Particular solutions in a convex hexagon

The vertices are A(0, 0), B(4, 0), C(4, 2), D(2, 3), E(1, 3) and F(0, 1), anticlockwise. Enclose the lowest eigenvalues of the continuum −∇² with hard walls.

Bounds are rounded outwards (lower ones down, upper ones up), and the relative error ε is rounded up.

In polar coordinates about a corner, with θ = 0 on the next side and continuous across the polygon, write [ν] = J_ν(1.43r) sin νθ. If ν is a multiple of 180°/angle, this vanishes on both adjacent sides. The sum u of the terms below solves −∇²u = 1.43²u exactly, and is fitted to be small on the walls. Every fit starts from an accurate finite-element estimate of the level.

corner | angle | terms | r, θ at (2, 1.4) | value there
A | 90° | −2.48[2] + 0.85[4] | 2.441, 35.0° | −0.96026
B | 90° | −2.26[2] + 2.33[4] | 2.441, 55.0° | −1.28053
C | 116.57° | 1.73[1.544] + 1.74[3.088] − 1.93[4.633] | 2.088, 43.3° | 1.17873
D | 153.43° | 1.74[1.173] + 1.37[2.346] + 0.22[3.519] | 1.600, 90.0° | 0.67722
E | 116.57° | 1.79[1.544] + 1.77[3.088] − 0.51[4.633] | 1.887, 58.6° | 0.93941
F | 153.43° | −0.52[1.173] − 1.66[2.346] − 2.79[3.519] | 2.040, 101.3° | 0.44211

side | u at its midpoint, corner by corner | proved bound on its size along the side
AB | −0.0079 − 0.4699 + 0.5735 − 0.1038 = −0.0081 | 0.011
BC | 0.5190 − 0.3176 − 0.9509 + 0.7566 = 0.0071 | 0.012
CD | 0.465 − 0.020 − 0.046 − 0.391 = 0.008 | 0.030
DE | −0.5409 + 0.6406 + 0.1228 − 0.2046 = 0.0179 | 0.019
EF | −0.654 − 0.408 − 0.034 + 1.102 = 0.006 | 0.029
FA | −0.319 + 0.029 + 0.092 + 0.213 = 0.015 | 0.025

On the disc of radius 1.4 about (2, 1.4), the angular mean of u is 0.9967 J₀(1.43r), whose square integrates to 0.9967²π×1.4²(J₀² + J₁²), with J₀ = 0.2227 and J₁ = 0.5766 at the rim. So ‖u‖ ≥ 1.52. Then ε = (wall maximum)√area/‖u‖ ≤ 0.030√10/1.52 ≤ 0.063, and Moler–Payne puts a level between 1.43²/(1 ± ε), in [1.92, 2.19]. It is λ₁, since finite elements prove λ₂ ≥ 4.27. Longer sums, with the wavenumber refitted, give:

terms | relative error ε | lower | upper | time
24 | 0.0011 | 2.0405 | 2.0451 | 0.2 s
32 | 5.4×10⁻⁵ | 2.04265 | 2.04288 | 0.3 s
40 | 1.0×10⁻⁵ | 2.042746 | 2.042788 | 0.3 s
48 | 2.3×10⁻⁶ | 2.0427618 | 2.0427713 | 0.4 s

With one corner left out and all 40 terms placed at the others, ε is 0.013 without D (ν = 1.173), 0.0096 without F (ν = 1.173), 0.0052 without C (ν = 1.544), 0.0042 without E (ν = 1.544), 9.4×10⁻⁶ without B (ν = 2) and 5.6×10⁻⁶ without A (ν = 2).

Higher levels are enclosed in the same way, and numbered by finite-element bounds on their neighbours.

level | the one before ≤ | the next ≥ | ε, 48 terms | enclosure
2 | 2.05 | 5.63 | 4.8×10⁻⁶ | 4.309346 to 4.309389
3 | 4.31 | 7.73 | 8.4×10⁻⁶ | 5.694257 to 5.694354
4 | 5.70 | 8.55 | 1.2×10⁻⁵ | 7.83833 to 7.83852